Magnetization curves of an Ising model on the simple cubic lattice, with J₁, J₂, J₃, J₅ and J₆

The infinite simple cubic lattice consists of the integer points (x, y, z), with metric R² = x² + y² + z². Each site has a spin σ = ±1, and H = Σ J σᵢσⱼ, counting each pair once, with couplings labelled by symmetry class.

class | R² | example | pairs per site
1 | 1 | (0,0,0) to (1,0,0) | 3
2 | 2 | (0,0,0) to (1,1,0) | 6
3 | 3 | (0,0,0) to (1,1,1) | 4
5 | 5 | (0,0,0) to (2,1,0) | 12
6 | 6 | (0,0,0) to (2,1,1) | 12

Bound the least energy per site E₀ at each magnetization M from 0 to 1, for (J₁, J₂, J₃, J₅, J₆) = (8, 1, −3, 1, 1), (12, 6, 2, 1, 2), (4, −1, 1, −1, 1) and (20, 16, 4, −11, 10).

With spatial averages M = ⟨σ⟩ and C = ⟨σᵢσⱼ⟩, the energy per site is E = 3J₁C₁ + 6J₂C₂ + 4J₃C₃ + 12J₅C₅ + 12J₆C₆. An inequality that holds in every state of a small cluster can be averaged over all the cluster's symmetry images. That makes it a linear constraint on these moments in any configuration, periodic or not. Below, a, b, c, … are the values on a cluster's sites, in order, and brackets give the classes of their pairs. Coexisting domains of two structures attain the chord between their points (M, E). Kanamori's method proves a chord to be E₀ by writing E minus the chord as a sum of nonnegative terms.

For (8, 1, −3, 1, 1), E = 24C₁ + 6C₂ − 12C₃ + 12C₅ + 12C₆. A search of periodic cells suggests these structures, with moments (M, C₁, C₂, C₃, C₅, C₆):
I: σ = −1 only where y + z ≡ 0 mod 2 (2-site cell); (0, −1/3, −1/3, 1, −1/3, −1/3); E = −30
II: σ = −1 only at (0,0,0), with periods (1,1,1), (1,−1,1), (−1,1,1) (4-site cell); (1/2, 0, 0, 1, 0, 0); E = −12
III: σ = +1 everywhere; (1, 1, 1, 1, 1, 1); E = 42

On the right triangle a (0,0,0), b (1,1,0), c (0,0,1) [ac in class 1; ab in 2; bc in 3], ⟨(a−b+c)²⟩ = 3 + 2C₁ − 2C₂ − 2C₃ ≥ 1, as the sum is odd, so L₁ = 1 + C₁ − C₂ − C₃ ≥ 0.
On the regular tetrahedron a (0,0,0), b (1,1,0), c (1,0,1), d (0,1,1) [all pairs in class 2], ⟨(a+b+c+d−1)²⟩ = 5 − 8M + 12C₂ ≥ 1, so L₂ = 1 − 2M + 3C₂ ≥ 0.
On the rectangle a (0,0,0), b (2,1,0), c (0,0,1), d (2,1,1) [ac, bd in 1; ab, cd in 5; ad, bc in 6], ⟨(a+b+c+d−1)²⟩ = 5 − 8M + 4C₁ + 4C₅ + 4C₆ ≥ 1, so L₃ = 1 − 2M + C₁ + C₅ + C₆ ≥ 0.
Chord I–II is exact, as E − (36M − 30) = 12L₁ + 6L₂ + 12L₃ ≥ 0.
On (0,0,0), (2,1,1) [in class 6], L₄ = ⟨(1−a)(1−b)⟩ = 1 − 2M + C₆ ≥ 0.
On (0,0,0), (2,1,0) [in class 5], L₅ = ⟨(1−a)(1−b)⟩ = 1 − 2M + C₅ ≥ 0.
On (0,0,0), (1,1,0) [in class 2], L₆ = ⟨(1−a)(1−b)⟩ = 1 − 2M + C₂ ≥ 0.
On (0,0,0), (1,0,0) [in class 1], L₇ = ⟨(1−a)(1−b)⟩ = 1 − 2M + C₁ ≥ 0.
Chord II–III is exact, as E − (108M − 66) = 12L₄ + 12L₅ + 6L₆ + 24L₇ + 12(1 − C₃) ≥ 0.

So in a field, with energy E − hM, M = 0 for 0 < h < 36, M = 1/2 for 36 < h < 108 and M = 1 for h > 108. A linear program at fixed M also bounds E₀, starting from the range that the one-site moment leaves each term alone (Fréchet's inequalities). The table gives its bound at the M of I and II as larger clusters are admitted, and the worst gap there, relative to the 30 by which I beats a random arrangement with the same M, which has E = 0.

M | 0 | 1/2 | gap
each term alone (Fréchet) | −66 | −12 | 120%
plus L on ≤ 3 sites | −66 | −12 | 120%
plus L on ≤ 4 sites | −30 | −12 | 0

For (12, 6, 2, 1, 2), E = 36C₁ + 36C₂ + 8C₃ + 12C₅ + 24C₆. The candidates are:
I: M = 0, E = −28
IV: σ = −1 only at (0,0,0), (1,1,0), (0,0,1), with periods (2,0,0), (0,2,0), (0,0,2) (8-site cell); (1/4, −1/6, −1/6, 1/2, −1/6, −1/6); E = −14
II: M = 1/2, E = 8
V: σ = −1 only at (0,0,0), with periods (2,0,0), (0,2,0), (0,0,2) (8-site cell); (3/4, 1/2, 1/2, 1/2, 1/2, 1/2); E = 58
III: M = 1, E = 116

On the tetrahedron a (−1,−1,−1), b (1,0,0), c (0,1,0), d (0,0,1) [bc, bd, cd in 2; ab, ac, ad in 6], ⟨(a+b+c+d−1)²⟩ = 5 − 8M + 6C₂ + 6C₆ ≥ 1, so L₈ = 2 − 4M + 3C₂ + 3C₆ ≥ 0.
On the cube a (0,0,0), b (1,0,0), c (0,1,0), d (1,1,0), e (0,0,1), f (1,0,1), g (0,1,1), k (1,1,1), add these lines, whose means follow the arrows:
  −(a + b + c + d + e + f + g + k) → −8M
  ab + ac + ae + bd + bf + cd + cg + dk + ef + eg + fk + gk → 12C₁
  ad + af + ag + bc + be + bk + ce + ck + df + dg + ek + fg → 12C₂
  ak + bg + cf + de → 4C₃
Over 2⁸ states the least sum is −4, so L₉ = 1 − 2M + 3C₁ + 3C₂ + C₃ ≥ 0.
Chord I–IV is exact, as E − (56M − 28) = 12L₃ + 4L₈ + 8L₉ ≥ 0.
On the sites of L₉, add:
  −3(a + b + c + d + e + f + g + k) → −24M
  ab + ac + ae + bd + bf + cd + cg + dk + ef + eg + fk + gk → 12C₁
  ad + af + ag + bc + be + bk + ce + ck + df + dg + ek + fg → 12C₂
  ak + bg + cf + de → 4C₃
Over 2⁸ states the least sum is −8, so L₁₀ = 2 − 6M + 3C₁ + 3C₂ + C₃ ≥ 0.
Chord IV–II is exact, as E − (88M − 36) = 12L₃ + 4L₈ + 8L₁₀ ≥ 0.
On the sites of L₉, add:
  −5(a + b + c + d + e + f + g + k) → −40M
  ab + ac + ae + bd + bf + cd + cg + dk + ef + eg + fk + gk → 12C₁
  ad + af + ag + bc + be + bk + ce + ck + df + dg + ek + fg → 12C₂
  ak + bg + cf + de → 4C₃
Over 2⁸ states the least sum is −16, so L₁₁ = 4 − 10M + 3C₁ + 3C₂ + C₃ ≥ 0.
Chord II–V is exact, as E − (200M − 92) = 24L₄ + 12L₅ + 12L₆ + 12L₇ + 8L₁₁ ≥ 0.
On (0,0,0), (1,1,1) [in class 3], L₁₂ = ⟨(1−a)(1−b)⟩ = 1 − 2M + C₃ ≥ 0.
Chord V–III is exact, as E − (232M − 116) = 24L₄ + 12L₅ + 36L₆ + 36L₇ + 8L₁₂ ≥ 0.
So M = 0 for 0 < h < 56, M = 1/4 for 56 < h < 88, M = 1/2 for 88 < h < 200, M = 3/4 for 200 < h < 232 and M = 1 for h > 232. At M = 0 the linear program's bound, with Fréchet's inequalities always kept, drops from −28 to −48 without L₃, −36 without L₈ and −36 without L₉. No other single L matters there.

For (4, −1, 1, −1, 1), E = 12C₁ − 6C₂ + 4C₃ − 12C₅ + 12C₆. The candidates are:
VI: σ = −1 only where 2x + 2y + z ≡ 0, 1 mod 4 (4-site cell); (0, −2/3, 1/3, 0, 0, −1/3); E = −14
VII: σ = −1 only where x + y − z ≡ 0 mod 3 (3-site cell); (1/3, −1/3, 1/3, 0, 1/3, 0); E = −10
VIII: σ = −1 only where 2x + 2y + z ≡ 0 mod 4 (4-site cell); (1/2, 0, 1/3, 0, 1/3, 0); E = −6
III: M = 1, E = 10

On the square a (0,0,0), b (1,0,0), c (0,1,0), d (1,1,0) [ab, ac, bd, cd in 1; ad, bc in 2], ⟨(a+b+c+d−1)²⟩ = 5 − 8M + 8C₁ + 4C₂ ≥ 1, so L₁₃ = 1 − 2M + 2C₁ + C₂ ≥ 0.
On a (0,0,0), b (2,1,0), c (1,2,0), d (2,0,1), e (1,1,1), f (0,2,1), g (1,0,2), k (0,1,2), add:
  −(be + ce + de + ef + eg + ek) → −6C₂
  2ae → 2C₃
  −(ab + ac + ad + af + ag + ak) → −6C₅
  bf + bg + cd + ck + dk + fg → 6C₆
Over 2⁸ states the least sum is −4, so L₁₄ = 2 − 3C₂ + C₃ − 3C₅ + 3C₆ ≥ 0.
Chord VI–VII is exact, as E − (12M − 14) = 6L₁₃ + 4L₁₄ ≥ 0.
On a (0,0,−1), b (1,0,−1), c (0,1,−1), d (1,0,0), e (2,0,0), f (0,1,0), g (1,1,0), k (2,1,0), l (0,2,0), m (1,2,0), o (0,0,1), p (1,0,1), r (0,1,1), add:
  −(e + l) − 2(b + c + p + r) − 3(d + f) − 4(a + o) − 5(k + m) − 6g → −40M
  3(gk + gm) + ab + ac + bd + cf + de + dg + dp + ek + fg + fl + fr + lm + op + or → 20C₁
  dk + fm − (eg + gl) → 0, in class 2
  2(ag + go) → 4C₃
  −(ae + al + ap + ar + bo + co + eo + lo) − 2(em + kl) → −12C₅
  2(ak + am + ko + mo) + bl + ce + er + lp → 12C₆
Over 2¹³ states the least sum is −24, so L₁₅ = 6 − 10M + 5C₁ + C₃ − 3C₅ + 3C₆ ≥ 0.
Chord VII–VIII is exact, as E − (24M − 18) = 2L₇ + 2L₁₄ + 2L₁₅ ≥ 0.
On the tetrahedron a (0,0,0), b (1,2,0), c (2,0,1), d (0,1,2) [ab, ac, ad in 5; bc, bd, cd in 6], ⟨(b+c+d−a−1)²⟩ = 5 − 4M − 6C₅ + 6C₆ ≥ 1, so L₁₆ = 2 − 2M − 3C₅ + 3C₆ ≥ 0.
Chord VIII–III is exact, as E − (32M − 22) = 12L₇ + 2L₁₂ + 2L₁₄ + 2L₁₆ ≥ 0.
So M = 0 for 0 < h < 12, M = 1/3 for 12 < h < 24, M = 1/2 for 24 < h < 32 and M = 1 for h > 32. At M = 0 the linear program's bound drops from −14 to −126/5 without L₁₄. No other single L matters there.

For (20, 16, 4, −11, 10), E = 60C₁ + 96C₂ + 16C₃ − 132C₅ + 120C₆. The candidates are:
IX: σ = −1 only where z ≡ 0 mod 2 (2-site cell); (0, 1/3, −1/3, −1, 1/3, −1/3); E = −112
X: σ = −1 only at (0,0,0), (1,0,0), (1,0,1), with periods (2,0,0), (1,2,0), (1,0,2) (8-site cell); (1/4, 1/6, −1/6, −1/2, 1/3, −1/6); E = −78
XI: σ = −1 only at (0,0,0), with periods (1,0,0), (0,2,0), (0,0,2) (4-site cell); (1/2, 1/3, 0, 0, 1/3, 0); E = −24
XII: σ = −1 only at (0,0,0), with periods (2,0,0), (1,2,0), (1,0,2) (8-site cell); (3/4, 1/2, 1/2, 1/2, 2/3, 1/2); E = 58
III: M = 1, E = 160

On a (0,0,−1), b (1,0,−1), c (0,1,−1), d (0,−1,0), e (1,−1,0), f (−1,0,0), g (0,0,0), k (1,0,0), l (−1,1,0), m (0,1,0), o (0,−1,1), p (−1,0,1), r (0,0,1), s (1,1,1), add:
  −(a + b + c + d + e + f + k + l + m + o + p + r) − 2(g + s) → −16M
  3(ks + ms + rs) + 2(ak + am + bc + be + cl + dk + dr + eo + fm + fr + lp + op) + ad + af + bg + cg + df + eg + gl + go + gp + km + kr + mr → 45C₂
  −(ae + al + bd + bm + cf + ck + dp + er + fo + ko + lr + mp) → −12C₃
  −2(ao + ap + bf + br + bs + cd + cr + cs + dl + ef + em + es + kl + kp + ls + mo + os + ps) → −36C₅
  3(as + ds + fs) + bl + bo + ce + cp + ep + lo → 15C₆
Over 2¹⁴ states the least sum is −20, so L₁₇ = 20 − 16M + 45C₂ − 12C₃ − 36C₅ + 15C₆ ≥ 0.
Chord IX–X is exact, as E − (136M − 112) = (12/11)L₈ + 20L₉ + (52/11)L₁₂ + (388/11)L₁₆ + (8/11)L₁₇ ≥ 0.
Chord X–XI is exact, as E − (216M − 132) = (12/11)L₈ + 20L₁₀ + (52/11)L₁₂ + (388/11)L₁₆ + (8/11)L₁₇ ≥ 0.
On the tetrahedron a (2,0,0), b (0,1,0), c (1,2,0), d (0,0,1) [bc, bd in 2; ab, ac, ad in 5; cd in 6], ⟨(b+c+d−a−1)²⟩ = 5 − 4M + 4C₂ − 6C₅ + 2C₆ ≥ 1, so L₁₈ = 2 − 2M + 2C₂ − 3C₅ + C₆ ≥ 0.
On a (0,0,−1), b (2,0,0), c (0,1,0), d (1,2,0), e (1,1,1) [ac, cd, ce, de in 2; be in 3; ab, bc, bd in 5; ad, ae in 6], ⟨(a−b+c+d+e−2)²⟩ = 9 − 12M + 8C₂ − 2C₃ − 6C₅ + 4C₆ ≥ 1, so L₁₉ = 4 − 6M + 4C₂ − C₃ − 3C₅ + 2C₆ ≥ 0.
Chord XI–XII is exact, as E − (328M − 188) = 12L₆ + 20L₁₁ + 36L₁₆ + 4L₁₈ + 4L₁₉ ≥ 0.
Chord XII–III is exact, as E − (408M − 248) = 84L₆ + 60L₇ + 16L₁₂ + 38L₁₆ + 6L₁₈ ≥ 0.
So M = 0 for 0 < h < 136, M = 1/4 for 136 < h < 216, M = 1/2 for 216 < h < 328, M = 3/4 for 328 < h < 408 and M = 1 for h > 408. At M = 0 the linear program's bound drops from −112 to −132 without L₉, −120 without L₁₆ and −120 without L₁₇. No other single L matters there.

The searches whose results were kept took 2 s.